Free energy of a mixed-spin Heisenberg cluster of five sites

Quantum spins a, b, c, e of size 5/2 and d of size 1/2 have H = ΣJ S·S′ = a·e + b·d + c·d + d·e. With ħ and Boltzmann's constant 1, bound F = −T ln Z at T = 2.

Bounds are rounded outwards (lower ones down, upper ones up), and the gaps between them come from the printed numbers.

There are 6⁴ × 2 = 2592 states. With X = S(S + 1) = 35/4 and 3/4, the means mₙ of Hⁿ over them are m₁ = 0, m₂ = ΣJ²XX′/3 = ((35/4)² + 3×(3/4)×(35/4))/3 = 385/12 and, with no triangles, m₃ = −ΣJ³XX′/6 = −((35/4)² + 3×(3/4)×(35/4))/6 = −385/24. Exact integer traces give the next ones as 68775/32, −331135/96, 70813505/384, −2664809105/4608.

Adding angular momenta, e·(a + d) ≥ −10 and d·(b + c) ≥ −3, so H ≥ −13. Parallel spins give the ceiling 10.

Z/2592 is the mean over the spectrum of φ(x) = exp(−(1/2)x), whose derivatives alternate in sign. A Gauss, Radau or Lobatto rule replaces the spectrum by a few weighted nodes with the same first K moments. It fixes none, one or both of those two ends as nodes, and the others are the roots of an orthogonal polynomial. By Hermite's remainder it overestimates Z if it has a node at −13, and otherwise underestimates it.
K = 2: Radau gives (385/2413) φ(−13) + 0.8404 φ(385/156) ≈ 106.12 + 0.24, so F ≥ −25.055.
   Radau gives (240/317) φ(−77/24) + (77/317) φ(10) ≈ 3.766 + 0.002, so F ≤ −18.373.
K = 3: Lobatto gives 0.08528 φ(−13) + 0.7430 φ(−77/94) + 0.1717 φ(10) ≈ 56.72 + 1.12 + 0.001, so F ≥ −23.836.
   Gauss, from the roots of 12x² + 6x − 385, gives 0.47795 φ((−3 − √4629)/12) + 0.5220 φ((−3 + √4629)/12) ≈ 9.222 + 0.035, so F ≤ −20.171.
K = 4: Radau, from the roots of 137720x² − 406888x − 3244395, gives 0.04637 φ(−13) + 0.5562 φ(−3.596) + 0.3974 φ(6.551) ≈ 30.84 + 3.36 + 0.02, so F ≥ −22.786.
   Radau, from the roots of 2200x² + 11556x − 37037, gives 0.3199 φ(−7.498) + 0.5677 φ(2.245) + 0.1124 φ(10) ≈ 13.59 + 0.18 + 0.0008, so F ≤ −20.965.
K = 5: Lobatto, from the roots of x² + 1.6907x − 19.753, gives 0.029073 φ(−13) + 0.41504 φ(−5.3695) + 0.4671 φ(3.679) + 0.08883 φ(10) ≈ 19.338 + 6.082 + 0.074 + 0.001, so F ≥ −22.198.
   Gauss, from the roots of x³ + 1.673x² − 66.15x − 37.63, gives 0.2073 φ(−8.745) + 0.51717 φ(−0.5635) + 0.27556 φ(7.636) ≈ 16.427 + 0.685 + 0.006, so F ≤ −21.400.
K = 6: Radau, from the roots of x³ − 2.30896x² − 54.3879x + 56.1735, gives 0.018611 φ(−13) + 0.29574 φ(−6.8413) + 0.4650 φ(1.009) + 0.2206 φ(8.142) ≈ 12.379 + 9.046 + 0.281 + 0.004, so F ≥ −21.876.
   Radau, from the roots of x³ + 6.8657x² − 38.876x − 125.05, gives 0.1436 φ(−9.563) + 0.4419 φ(−2.511) + 0.3470 φ(5.208) + 0.06752 φ(10) ≈ 17.13 + 1.55 + 0.03 + 0.0005, so F ≤ −21.578.

Twenty traces took 2 s. Gaps are relative to −T ln 2592 − F, which is 5.97 at the last row's midpoint, and some odd K are skipped.
K | F ≥ | F ≤ | gap
6 | −21.876 | −21.578 | 5.0%
7 | −21.761 | −21.659 | 1.7%
8 | −21.710 | −21.681 | 0.49%
9 | −21.6982 | −21.6903 | 0.13%
10 | −21.6945 | −21.6925 | 0.034%
12 | −21.693332 | −21.693238 | 0.0016%
14 | −21.6932787 | −21.6932752 | 5.9×10⁻⁵%
For the lower bound at K = 6, the bond-by-bond floor −14 gives −21.958, and the floor −12.43 from a certified diagonalization gives −21.833.

Lieb's coherent-state bounds put Z/2592 between those of classical spins of lengths S and S + 1. On this tree they are products of sinh(u)/u over bonds, where u is |J|/T times the two lengths. The shorter spins have u = 25/8, 5/8 (×3) and the longer ones 49/8, 21/8 (×3), so −28.73 ≤ F ≤ −18.68.

The susceptibility has χT = tr M²e^(−H/T)/Z, with M = ΣSᶻ. The same rules bound that trace, on the spectrum weighted by M², and it is divided by the opposite bound on Z. The mean of M² over all states is ΣX/3 = 143/12, that of M²H is (2/9)ΣJXX′ = 385/18, and higher powers of H give 58415/144, 197785/144, 97690705/3456, 1025771495/10368. With K = 12:
T | F ≥ | F ≤ | χT ≥ | χT ≤
8 | −64.855 | −64.854 | 9.564 | 9.565
4 | −35.107 | −35.106 | 8.114 | 8.115
2 | −21.694 | −21.693 | 7.097 | 7.099
1 | −16.11 | −16.08 | 6.92 | 7.19
1/2 | −14.06 | −13.77 | 4.20 | 13.51